Bounds on the magnetization curve of the spin-3/2 Heisenberg antiferromagnet on a modulated triangular lattice, J = (1, 2/3)

Spins 3/2 sit on an infinite triangular lattice with a periodic pattern of couplings. Its 2D cell has three sites (A1 to A3), and A2(1,0) is A2 shifted by (1,0) cells. Each cell's nine bonds form two symmetry classes:
class 1, J₁ = 1: A1–A2, A1–A3, A2–A3 (making triangles)
class 2, J₂ = 2/3: A1–A2(1,0), A1–A2(1,−1), A1–A3(0,−1), A1–A3(1,−1), A2–A3(−1,0), A2–A3(0,−1) (making a connected net)
H = Σ J Sᵢ·Sⱼ − h Σ Sᶻᵢ counts each bond once, with ħ = 1. Bound the ground-state energy per site e at every h ≥ 0, and the field h* at which all spins become polarized.

Decimal bounds and ranges are rounded outwards (lower ends down, upper ends up). Gaps come from the rounded bounds.

Let c₁, c₂ be the mean of ⟨S·S⟩ over each class, and m that of ⟨Sᶻ⟩. Then e = c₁ + (4/3)c₂ − hm. A piece with total spin T has Tᶻ ≤ T, so any rising line under its levels, plotted against T, is an operator inequality in Tᶻ. Averaged over the piece's symmetry copies, it holds for these means in any state. S₁, S₂, … are a piece's spins as listed, and a sum of spins shares its letter with its quantum number.

The bond A1–A2 has levels −15/4, −11/4, −3/4, 9/4 at T = 0, 1, 2, 3, so c₁ ≥ max[−15/4, 2m − 15/4, 4m − 19/4, 6m − 27/4].
The bond A1–A2(1,0) likewise gives c₂ ≥ max[−15/4, 2m − 15/4, 4m − 19/4, 6m − 27/4].
(a) On the triangle {A1, A3, A2(1,0)}, T = S₁+S₂+S₃ gives S₁·S₂ + S₁·S₃ + S₂·S₃ = (1/2)T(T+1) − 45/8. Its lowest level for each T is −21/4, −15/4, −5/4, 9/4, 27/4 at T = 1/2, 3/2, 5/2, 7/2, 9/2, and Tᶻ averages to 3m. So
  c₁ + 2c₂ ≥ max[−21/4, (9/2)m − 6, (15/2)m − 15/2, (21/2)m − 10, (27/2)m − 27/2].
(b) The triangle {A1, A2, A3} has the levels of (a), and Tᶻ averages to 3m. So
  3c₁ ≥ max[−21/4, (9/2)m − 6, (15/2)m − 15/2, (21/2)m − 10, (27/2)m − 27/2].

Minimizing e under these, with c₁ ≤ 9/4, c₂ ≤ 9/4 and |m| ≤ 3/2, gives a broken line:
h | optimal c₁, c₂ | optimal m | e ≥
0 to 7/2 | −7/4, −7/4 | 1/6 | −49/12 − (1/6)h
7/2 to 35/6 | −5/4, −5/4 | 1/2 | −35/12 − (1/2)h
35/6 to 49/6 | −5/12, −5/12 | 5/6 | −35/36 − (5/6)h
49/6 to 21/2 | 3/4, 3/4 | 7/6 | 7/4 − (7/6)h
above 21/2 | 9/4, 9/4 | 3/2 | 21/4 − (3/2)h
As e is concave in h, and its slope is at least −3/2, only the corners need proof, each by a positive combination of the inequalities:
  h = 0: e = (2/3)(c₁ + 2c₂) + (1/3)c₁ ≥ −7/2 − 7/12 = −49/12
  h = 7/2: e = (1/3)(2c₁ + 4c₂ − 9m) + (1/6)(2c₁ − 3m) ≥ −4 − 2/3 = −14/3
  h = 35/6: e = (1/3)(2c₁ + 4c₂ − 15m) + (1/6)(2c₁ − 5m) ≥ −5 − 5/6 = −35/6
  h = 49/6: e = (1/3)(2c₁ + 4c₂ − 21m) + (1/6)(2c₁ − 7m) ≥ −20/3 − 10/9 = −70/9
  h = 21/2: e = (1/3)(2c₁ + 4c₂ − 27m) + (1/6)(2c₁ − 9m) ≥ −9 − 3/2 = −21/2

Trial states give upper bounds. In the cone state the spins have azimuth 0° at A1, 120° at A2, 240° at A3 in every cell, and one polar angle θ. So e ≤ −(21/8) sin²θ + (21/4) cos²θ − (3/2)h cos θ, which is least at cos θ = (2/21)h, up to 1.
State 1 has all spins up: c₁ = 9/4, c₂ = 9/4 and m = 3/2, so e ≤ 21/4 − (3/2)h.

The pieces are added one at a time below. Gaps are relative to 2.625, the size of the trial energy at h = 0. The last column is what the inequalities allow once e is at most the trial energy, before that is rounded.
h | e ≥ from bonds | with (a) | with (b) | e ≤ | gap | m over its saturated value
0 | −8.750 | −4.750 | −4.084 | −2.625 (cone) | 56% | ≤ 0.37
2 | −8.750 | −4.973 | −4.417 | −2.910 (cone) | 57% | ≤ 0.51
4 | −8.750 | −5.417 | −4.917 | −3.767 (cone) | 44% | ≤ 0.65
6 | −9.417 | −6.417 | −5.973 | −5.196 (cone) | 30% | 0.14 to 0.79
8 | −10.417 | −7.973 | −7.639 | −7.196 (cone) | 17% | 0.41 to 0.89
10 | −11.750 | −10.084 | −9.917 | −9.767 (cone) | 5.7% | 0.72 to 0.98

Above h = 21/2 the lower bound equals the polarized state's energy, so h* ≤ 21/2 = 10.5. The cone is lower than that state up to h = 21/2. So h* = 21/2 exactly.